Stretching zero-point energy of dibromofluoroamine

Consider the 3 bonds of dibromofluoroamine (SMILES FN(Br)Br), leaving out all other motion: 1 and 2 are N–Br (1.944 Å, a = 1.78 Å⁻¹); 3 is N–F (1.403 Å, a = 2.16 Å⁻¹). With Δrᵢ a bond's extension and aᵢ its Morse parameter, let xᵢ = aᵢΔrᵢ ∈ ℝ, pᵢ = −i∂/∂xᵢ and yᵢ = 1 − exp(−xᵢ). Wilson's kinetic matrix and B3LYP/def2-TZVPP force constants, rounded and without couplings under 0.4%, give symmetric matrices g and f. In cm⁻¹, H = p·gp + y·fy, with

p·gp = 4.49(p₁² + p₂²) + 9.76p₃² − 2.5p₁p₂ − 2.3(p₁p₃ + p₂p₃),
y·fy = 15100(y₁² + y₂²) + 20600y₃² + 5200y₁y₂ + 7600(y₁y₃ + y₂y₃).

Bound its lowest eigenvalue E. All claims are about this model, not about experiment.

Bounds, including any figure marked "at least", are rounded outwards (lower ones down, upper ones up); within lower bounds, ε and d·η/2 are rounded up, and the bonds' energies down, while the full N is shrunk slightly. The percentages below come from the printed numbers.

Uncoupled, each bond would be a Morse oscillator with energy √(gᵢᵢfᵢᵢ) − gᵢᵢ/4, in all 2·259.260 + 445.953 = 964.473. Since |2gᵢⱼpᵢpⱼ| ≤ ε(gᵢᵢpᵢ² + gⱼⱼpⱼ²) for ε = |gᵢⱼ|/√(gᵢᵢgⱼⱼ), and likewise for f, paying for the cross terms leaves the shares (0.547, 0.547, 0.652) of the gᵢᵢ and (0.611, 0.611, 0.568) of the fᵢᵢ. So E ≥ 2·149.91 + 271.27 = 571.09, and with one quantum in bond 1 the next level is at least 867.24.

Completing a square with any vector field F(x) gives p·gp ≥ div F − F·g⁻¹F. Take F = N(y − η) for a matrix N with diagonal d, so that div F = Σdᵢ(1 − yᵢ), and put η = f⁻¹d/2. What remains is a quadratic form, and

E ≥ tr N − d·η/2 whenever f − Nᵀg⁻¹N ⪰ 0.

For N = diag(228.6, 228.6, 427.8) that matrix has the pivots 1750, 192, 3.91, and E ≥ 885 − 2.91. The choice N = √(gf) makes the matrix vanish. Its trace is half the sum of the harmonic frequencies 453.0, 535.7, 870.9, which before their rounding is at least 929.82. It has d = (245.15, 245.15, 439.53) and η = (0.00503, 0.00503, 0.00881), whose unrounded values give d·η/2 ≤ 3.18. A rounded version that passes the test exactly is N = [245.14, −22.71, −17.19; −22.71, 245.14, −17.19; 25.28, 25.28, 439.52], which gives 926.62.

From above, take the product of exp(−bᵢ(1 − mᵢ)xᵢ + bᵢyᵢ), with b = (57.99, 57.99, 45.94) and means ⟨y⟩ = m = (0.00545, 0.00545, 0.00887). Its energy is 481.15 (kinetic) + 481.19 (variances) + 3.41 (m·fm). Ritz's method multiplies it by polynomials in y. Each distance below is to the best opposite bound, 926.64 or 926.80, relative to the anharmonic correction 3.18.

method | bound | distance | time
N diagonal | ≥ 882.09 | 1410% | 20 ms
N full (9 entries) | ≥ 926.64 | 5.0% | 3 ms
degree 0 (1 function) | ≤ 965.8 | 1230% | 20 ms
degree 2 (10 functions) | ≤ 929.4 | 87% | 20 ms
degree 4 (35 functions) | ≤ 927.00 | 11% | 20 ms
degree 6 (84 functions) | ≤ 926.82 | 5.7% | 30 ms
degree 8 (165 functions) | ≤ 926.80 | 5.0% | 30 ms

Temple's inequality cannot start, since 867.24 is 59.6 below the trial energy. So 926.64 ≤ E ≤ 926.80 for dibromofluoroamine, and the uncoupled value is too high by at least 37.

Forcing some entries of N to zero, and maximizing its trace again, shows what the 2 kinds of pair with the largest |NᵢⱼNⱼᵢ| are worth; the loss is the fall in the lower bound. Couplings are relative to the geometric mean of the diagonal, and the correlation of the y's is the Ritz state's.

pairs | bonds | in g | in f | correlation | loss
(1,2) | N–Br, N–Br | −0.278 | 0.172 | −0.208 | 41
(1,3) (2,3) | N–Br, N–F | −0.174 | 0.215 | −0.170 | 5.3

Gaps and ratios use the printed bounds unless stated. Intermediate decimals and uncertified values are each rounded from full precision. The final lower bound is that of the full N, kept to eight decimals. The rounded N that is printed proves less.